Local energies of the spin-½ Ising two-leg ladder with a field along x

Each cell n ∈ ℤ has spins aₙ and bₙ of length ½ (ħ = 1), and

H = Σₙ [aᶻₙaᶻₙ₊₁ + bᶻₙbᶻₙ₊₁ − 0.75 aᶻₙbᶻₙ − aˣₙ − bˣₙ].

Bound the ground-state energy per cell, e, by Barta's inequality with Jastrow functions.

Bounds are rounded outwards (lower ones down, upper ones and ⟨H⟩ up), but a fraction's decimal after ≈ is rounded to the nearest. Gaps come from the printed bounds.

No off-diagonal element in the z basis is positive. The ground state is then nonnegative, so for any ψ > 0, e is an average of the local energy Hψ/ψ per cell over configurations, and at least its minimum. A pattern lists the sites in the order a₁, b₁, a₂, … and repeats.

For ψ = 1 the local energy is −0.6875 on ↑↑, −0.3125 on ↑↓, −1 on ↑↑↑↓, −1.6875 on ↑↑↓↓, −1.3125 on ↑↓↓↑ and −65/48 on ↑↑↑↑↓↓, and a search of all patterns finds nothing lower than −1.6875.

For ψ = Πₙ u^(2 aᶻₙbᶻₙ) v^(2 bᶻₙaᶻₙ₊₁), lowering aᶻₙ multiplies ψ by u^(−2bᶻₙ) v^(−2bᶻₙ₋₁); lowering bᶻₙ, by u^(−2aᶻₙ) v^(−2aᶻₙ₊₁) (with the values before the move).

pattern | local energy | at u = 11/10, v = 11/12
↑↑ | 0.3125 − u⁻¹v⁻¹ | −0.6792
↑↓ | 0.6875 − uv | −0.3208
↑↑↑↓ | −0.25(u⁻¹v⁻¹ + u⁻¹v + uv⁻¹ + uv) | −1.0084
↑↑↓↓ | −0.6875 − u⁻¹v | −1.5208
↑↓↓↑ | −0.3125 − uv⁻¹ | −1.5125
↑↑↑↑↓↓ | −17/48 − (1/3)u⁻¹v⁻¹ − (2/3)u⁻¹v | −1.2403

Each piece of the local energy depends on at most three consecutive spins, so a configuration is a path through overlapping words, and the lowest is a cycle. The table shows a few, including the lowest from a search of them all, the pattern ↑↑↓↓, so e ≥ −73/48 ≈ −1.5208.

For ψ = Πₙ u^(2 aᶻₙbᶻₙ) v^(2 (aᶻₙaᶻₙ₊₁ + bᶻₙbᶻₙ₊₁)) w^(2 bᶻₙaᶻₙ₊₁), lowering aᶻₙ multiplies ψ by u^(−2bᶻₙ) v^(−2aᶻₙ₋₁ − 2aᶻₙ₊₁) w^(−2bᶻₙ₋₁); lowering bᶻₙ, by u^(−2aᶻₙ) v^(−2bᶻₙ₋₁ − 2bᶻₙ₊₁) w^(−2aᶻₙ₊₁).

pattern | local energy | at u = 6/5, v = 4/5, w = 9/10
↑↑ | 0.3125 − u⁻¹v⁻²w⁻¹ | −1.1343
↑↓ | 0.6875 − uv⁻²w | −1.0000
↑↑↑↓ | −0.25(u⁻¹v⁻²w + u⁻¹v²w⁻¹ + uv⁻²w⁻¹ + uv²w) | −1.1348
↑↑↓↓ | −0.6875 − u⁻¹v²w | −1.1675
↑↓↓↑ | −0.3125 − uv²w⁻¹ | −1.1658
↑↑↑↓↓↑ | −5/48 − (1/3)(u⁻¹w⁻¹ + uw⁻¹ + uv²w⁻¹) | −1.1417

With words of five spins, the search finds no cycle below the pattern ↑↑↓↓, so e ≥ −1.1675.

A matrix-product state of bond dimension 32 gives e ≤ −1.092. Each row below optimizes one factor for every product of z components of its type and of even degree. Distances count places in the order above. The factors printed above were simplified, so a row of the same type can do better. A gap is the distance to −1.092 as a fraction of |e| ≈ 1.092.

products | factors | e ≥ | gap | some lowest patterns | ⟨H⟩ in ψ | time
pairs, distance ≤ 1 | 2 | −1.518 | 39% | ↑↑↓↓, ↑↓↓↑ | −1.013 | 0.01 s
pairs, distance ≤ 2 | 4 | −1.155 | 5.8% | ↑↑, ↑↑↓↓, ↑↓↓↑ | −1.0859 | 0.01 s
pairs, distance ≤ 3 | 6 | −1.151 | 5.4% | ↑↑, ↑↑↓↓, ↑↓↓↑ | −1.0872 | 0.02 s
pairs, distance ≤ 4 | 8 | −1.127 | 3.2% | ↑↑↓↓, ↑↑↑↓↓↑, ↑↓↓↓↓↑ | −1.0895 | 0.03 s
pairs, distance ≤ 5 | 10 | −1.125 | 3.0% | ↑↑↓↓, ↑↓↓↑, ↑↑↑↑↓↓↓↓ | −1.0896 | 0.07 s
pairs, distance ≤ 6 | 12 | −1.120 | 2.6% | ↑↑↓↓, ↑↓↓↑, ↑↑↑↑↑↑↓↓ | not computed | 0.2 s
degree ≤ 4, distance ≤ 3 | 8 | −1.149 | 5.2% | ↑↑, ↓↑, ↑↑↑↓ | −1.0859 | 0.04 s
degree ≤ 4, distance ≤ 4 | 16 | −1.115 | 2.1% | ↑↑, ↑↑↓↓, ↑↑↑↓↓↑ | −1.0908 | 0.05 s

So local energies and that state give −1.115 ≤ e ≤ −1.092. The lower bound comes from the optimized factors of the row “degree ≤ 4, distance ≤ 4”, by a separate certificate that is not printed. For comparison, locally translation-invariant density matrices on seven spins give e ≥ −1.103 (0.3 s), a gap of 0.011, which is 2.1 times narrower than the 0.023 of local energies. Altogether, with those density matrices, −1.103 ≤ e ≤ −1.092.